Relaxation rate of a birth–death process with division

A count n = 0, 1, 2, … rises by one at rate b(n) = 16 + n (inflow + division) and falls by one at rate d(n) = 0.25n(n − 1) + 8 min(n, 4) (pairwise competition + service). Bound the generator's gap Δ, with no cut-off on n.

Bounds are rounded outwards (lower ones down, upper ones up), and the constant B in Hardy's inequality is rounded up. Percentages come from the printed bounds.

For any observable f, the differences f(n+1) − f(n) decay under a tridiagonal matrix whose row n is −d(n), a(n) = b(n) + d(n+1), −b(n+1). Constants drop out, so its lowest level is Δ. A positive trial vector with successive ratios v(n) gives Chen's Barta-type bound Δ ≥ inf κ(n), κ = a(n) − d(n)/v(n−1) − b(n+1)v(n).
With v = 1, κ = 0.5n − 1 for n ≥ 4, and runs 7, 7.5, 8, 8.5, 1, 1.5, 2, …. Its least value is at n = 4, so Δ ≥ 1.
With v = 5/4, κ = 0.05n² + 0.2n + 1.15 for n ≥ 4, and runs 2.75, 4.6, 6.55, 8.6, 2.75, 3.4, …. Its least value is at n = 0, so Δ ≥ 11/4.

From π(n+1)/π(n) = b(n)/d(n+1), the equilibrium π runs 0.122, 0.244, 0.252, 0.178, 0.096, 0.052, 0.028, 0.014, 0.0072, 0.0034, …, with median 2. Hardy's inequality gives Δ ≥ 1/(4B), where B is the largest product of a tail's probability and the resistance Σ1/(πb) between it and the median. From the unrounded π, the largest on each side are 0.1222 × 0.7523 for n ≤ 0 and 0.1076 × 1.035 for n ≥ 5. So Δ ≥ 1/(4 × 0.112) ≥ 2.23.

To force κ ≥ x, take p(n) = b(n+1)v(n) from the pivots p(n) = a(n) − x − b(n)d(n)/p(n−1):
n | b | d | a | p at x = 5.3, rounded down | at 5.4, up
0 | 16 | 0 | 24 | 18.7 | 18.6
1 | 17 | 8 | 33.5 | 20.92 | 20.79
2 | 18 | 16.5 | 43.5 | 24 | 23.82
3 | 19 | 25.5 | 54 | 28.51 | 28.26
4 | 20 | 35 | 57 | 27.14 | 26.84
5 | 21 | 37 | 60.5 | 26.57 | 26.16
6 | 22 | 39.5 | 64.5 | 26.49 | 25.89
7 | 23 | 42.5 | 69 | 26.79 | 25.85
8 | 24 | 46 | 74 | 27.49 | 25.9
9 | 25 | 50 | 79.5 | 28.72 | 25.84
10 | 26 | 54.5 | 85.5 | 30.86 | 25.27
11 | 27 | 59.5 | 92 | 34.64 | 23.03
12 | 28 | 65 | 99 | – | 14.58
13 | 29 | 71 | 106.5 | – | −40.12
As p(11) ≥ (6/5)b(12), continue with v = 6/5. Then κ(12 + j) − 5.3 ≥ (5j² + 151j + 568)/120 ≥ 0, so Δ ≥ 5.3. The pivot −40.12 shows that a finite block has a level at or below 5.4, so Δ ≤ 5.4.

The same two tests, with x optimized:
pivots kept | tail v | Δ ≥ | Δ ≤ | width over the best upper bound | seconds
3 | 9/7 | 2.77 | 12.4 | 180% | 0.03
6 | 13/10 | 4.21 | 7.76 | 66% | 0.02
9 | 11/10 | 5.303 | 5.99 | 13% | 0.02
11 | 21/20 | 5.349 | 5.56 | 3.9% | 0.02
14 | 1 | 5.36364 | 5.385 | 0.40% | 0.02
17 | 1 | 5.36422 | 5.3654 | 0.022% | 0.03
20 | 1 | 5.36428 | 5.36432 | <0.001% | 0.02

So 5.36428 ≤ Δ ≤ 5.36432, a width of under 0.001% of the upper bound. Hardy reaches 42% of that bound, and v = 5/4 reaches 51%. The test function n has ⟨b⟩/Var n ≈ 18.3/3.11, about 1.10 times that bound (uncertified).